Anisotropic intensity-dependent Rabi model with a Stark term and a Kerr term: third level of a sector

A doublet (σz = ±1, σ₊ = σ₋† = |↑⟩⟨↓|) couples to an untruncated oscillator a. In units of a's quantum,
H = a†a + 0.25σz − 0.1σz a†a + 0.2a†²a² + 0.3(a√(a†a)σ₊ + √(a†a)a†σ₋) + 0.6(√(a†a)a†σ₊ + a√(a†a)σ₋).
Enclose the third-lowest eigenvalue E among the states that H connects to |0,↓⟩ (no quanta).

Bounds are rounded outwards (lower ones down, upper ones up). Gaps come from the printed numbers.

a√(a†a)σ₊ annihilates |0,↓⟩, and √(a†a)a†σ₊ and √(a†a)a†σ₋ alternately generate |0,↓⟩, |1,↑⟩, |2,↓⟩, |3,↑⟩, |4,↓⟩, …. In this chain d(n) = ⟨n|H|n⟩ and β(n) = ⟨n−1|H|n⟩², counting sites from 0.
|2j,↓⟩: d(2j) = 2j − 0.25 + 0.1(2j) + 0.2(2j)(2j−1) = 0.8j² + 1.8j − 0.25, β(2j) = 0.09(2j)².
|2j+1,↑⟩: d(2j+1) = (2j+1) + 0.25 − 0.1(2j+1) + 0.2(2j+1)(2j) = 0.8j² + 2.2j + 1.15, β(2j+1) = 0.36(2j+1)².
Thus d = −0.25, 1.15, 2.35, 4.15, 6.55, 8.75, 12.35, 14.95, … and β = 0, 0.36, 0.36, 3.24, 1.44, 9, 3.24, 17.64, ….

For any weight q > 0, a link can lower the energy by at most qψ(n)² + (β/q)ψ(n−1)², by a completed square. So H ≥ diag R, with R(n) = d(n) − q(n) − β(n+1)/q(n+1) and q(0) = 0. For the tail, q(2j) = 0.8(2j) and q(2j+1) = 1.25(2j+1) give
R(2j) = 0.8j² + 1.8j − 0.25 − 0.8(2j) − 0.288(2j+1) = 0.8j² − 0.376j − 0.538,
R(2j+1) = 0.8j² + 2.2j + 1.15 − 1.25(2j+1) − 0.1125(2j+2) = 0.8j² − 0.525j − 0.325.
Beyond site 6, R(n) ≥ R(7) = 5.3 ≥ x = 1.709, so there the pivots of H − x, eliminated inwards by p(n) = d(n) − x − β(n+1)/p(n+1), are at least q(n). From q(7) = 8.75, rounding down:
p(6): 10.641 − 17.64/8.75 → 8.625
p(5): 7.041 − 3.24/8.625 → 6.665
p(4): 4.841 − 9/6.665 → 3.49
p(3): 2.441 − 1.44/3.49 → 2.028
p(2): 0.641 − 3.24/2.028 → −0.957
p(1): −0.559 + 0.36/0.957 → −0.183
p(0): −1.959 + 0.36/0.183 → 0.008
With two negative pivots, Sylvester's law of inertia allows at most two levels below x, so E ≥ 1.709.

Cutting the chain after site 6 can only raise each level (Ritz). At x = 1.711, rounding up:
p(6): 10.639 → 10.639
p(5): 7.039 − 3.24/10.639 → 6.735
p(4): 4.839 − 9/6.735 → 3.503
p(3): 2.439 − 1.44/3.503 → 2.028
p(2): 0.639 − 3.24/2.028 → −0.958
p(1): −0.561 + 0.36/0.958 → −0.185
p(0): −1.961 + 0.36/0.185 → −0.015
Three are negative, so E < 1.711.

Likewise, with more digits and enough sites to converge, for levels 1 to 4:
level | uncoupled | lower | upper
1 | −0.25 | −0.4944 | −0.4942
2 | 1.15 | 0.7841 | 0.7842
3 | 2.35 | 1.7097 | 1.7098
4 | 4.15 | 3.9118 | 3.9119
Levels 2 and 3 stay at least 0.925 apart.

Levels 2 to 4 have the mean spacing D ≈ 1.56. Each row is a separate certificate, whose pivots keep more digits than the worked ones.
last site kept | lower (pivots) | upper (chain cut there) | gap/D | time
2 | −0.05 (tail) | 2.62 | 1.7 | 5 ms
3 | 1.703 | 1.780 | 0.049 | 3 ms
4 | 1.707 | 1.730 | 0.015 | 5 ms
6 | 1.70967 | 1.70996 | 1.9e-4 | 5 ms
7 | 1.709767 | 1.709782 | 9.6e-6 | 3 ms
9 | 1.709776300 | 1.709776327 | 1.7e-8 | 3 ms
(tail): set by the least R further out.

The uncertified eigenvector's largest weights are 54% on |1,↑⟩, 21% on |2,↓⟩ and 17% on |3,↑⟩, with ⟨a†a⟩ ≈ 1.58 and ⟨σz⟩ ≈ 0.431.